A particle on a graph of six sites and eight bonds with four leads

A particle hops with amplitude −1 along the bonds 1–2, 1–3, 2–4, 2–5, 3–4, 3–5, 4–6, 5–6, and along semi-infinite chains: two at site 2, one at site 3 and one at site 5. The graph's sites have energies ε, and the chains' sites 0. Is the bottom of the spectrum, E₀, a bound state below the band edge −2?
  (a) ε = (0, 0, 0, 0, 0, 0)
  (b) ε = (0, 0, 1, 0, 0, 1)
  (c) ε = (1, 2, 0, 2, 2, 2)
  (d) ε = (0, 0, −1, 0, 1, 1)

Bounds are rounded outwards (lower ones down, upper ones up). Percentages come from the rounded numbers as printed.

(a) No hopping is positive, so for any positive ψ, H minus the ratios Hψ/ψ is a sum of squares. The least ratio is therefore a lower bound, even if ψ is not normalizable. Let ψ change by a factor x with each step out along a chain, where the ratio is then −x − 1/x. With x = 3/8 and ψ = (18, 29, 25, 23, 26, 16), Hψ on the graph is
  −29 − 25 = −54, −18 − 23 − 26 − 87/4 = −355/4, −18 − 23 − 26 − 75/8 = −611/8, −29 − 25 − 16 = −70, −29 − 25 − 16 − 39/4 = −319/4, −23 − 26 = −49
The least ratio is −319/104 there and −73/24 outside, so E₀ ≥ −319/104 ≥ −3.0674.

For an upper bound, take x = 3/8 and ψ = (5, 8, 7, 6, 7, 4). A chain at site i has the amplitudes ψᵢx, ψᵢx², …, which add ψᵢ²x²/(1 − x²) to the squared norm and −2ψᵢ²x/(1 − x²) to the energy. Over the chains Σψᵢ² = 226, so ⟨H⟩ = [−2(40 + 35 + 48 + 56 + 42 + 49 + 24 + 28) − 226·(48/55)]/[239 + 226·(9/55)] = −1076/353 ≤ −3.0481. As that is below −2, the particle binds.

Hence −3.0674 ≤ E₀ ≤ −3.0481, a gap of 1.8% of the trial state's binding energy (3.0481 − 2 = 1.0481). Numerically (uncertified) E₀ ≈ −3.0509, so the lower bound has 85% of the slack.

(b) With x = 2/5 and ψ = (13, 23, 14, 16, 19, 9), Hψ is
  −23 − 14 = −37, −13 − 16 − 19 − 92/5 = −332/5, 14 − 13 − 16 − 19 − 28/5 = −198/5, −23 − 14 − 9 = −46, −23 − 14 − 9 − 38/5 = −268/5, 9 − 16 − 19 = −26
The least ratio is −26/9 there and −29/10 outside, so E₀ ≥ −29/10 = −2.9.

For an upper bound, take x = 2/5 and ψ = (5, 9, 5, 6, 7, 3). Over the chains Σψᵢ² = 236, so ⟨H⟩ = [−2(45 + 25 + 54 + 63 + 30 + 35 + 18 + 21) + 25 + 9 − 236·(20/21)]/[225 + 236·(4/21)] ≤ −2.8625. As that is below −2, the particle binds.

Hence −2.9 ≤ E₀ ≤ −2.8625, a gap of 4.3% of the trial state's binding energy (2.8625 − 2 = 0.8625). Numerically E₀ ≈ −2.8657, so the lower bound has 91% of the slack.

(c) With x = 2/3 and ψ = (14, 15, 29, 13, 15, 7), Hψ is
  14 − 15 − 29 = −30, 30 − 14 − 13 − 15 − 20 = −32, −14 − 13 − 15 − 58/3 = −184/3, 26 − 15 − 29 − 7 = −25, 30 − 15 − 29 − 7 − 10 = −31, 14 − 13 − 15 = −14
The least ratio is −15/7 there and −13/6 outside, so E₀ ≥ −13/6 ≥ −2.1667.

For an upper bound, take x = 2/3 and ψ = (4, 4, 8, 3, 4, 2). Over the chains Σψᵢ² = 112, so ⟨H⟩ = [−2(16 + 32 + 12 + 16 + 24 + 32 + 6 + 8) + 16 + 32 + 18 + 32 + 8 − 112·(12/5)]/[125 + 112·(4/5)] = −2274/1073 ≤ −2.1192. As that is below −2, the particle binds.

Hence −2.1667 ≤ E₀ ≤ −2.1192, a gap of 40% of the trial state's binding energy (2.1192 − 2 = 0.1192). Numerically E₀ ≈ −2.1256, so the lower bound has 87% of the slack.

(d) With x = 4/11 and ψ = (15, 20, 27, 18, 15, 8), Hψ is
  −20 − 27 = −47, −15 − 18 − 15 − 160/11 = −688/11, −27 − 15 − 18 − 15 − 108/11 = −933/11, −20 − 27 − 8 = −55, 15 − 20 − 27 − 8 − 60/11 = −500/11, 8 − 18 − 15 = −25
The least ratio is −311/99 there and −137/44 outside, so E₀ ≥ −311/99 ≥ −3.1415.

For an upper bound, take x = 1/3 and ψ = (5, 7, 9, 6, 5, 3). Over the chains Σψᵢ² = 204, so ⟨H⟩ = [−2(35 + 45 + 42 + 35 + 54 + 45 + 18 + 15) − 81 + 25 + 9 − 204·(3/4)]/[225 + 204·(1/8)] = −1556/501 ≤ −3.1057. As that is below −2, the particle binds.

Hence −3.1415 ≤ E₀ ≤ −3.1057, a gap of 3.2% of the trial state's binding energy (3.1057 − 2 = 1.1057). Numerically E₀ ≈ −3.1110, so the lower bound has 85% of the slack.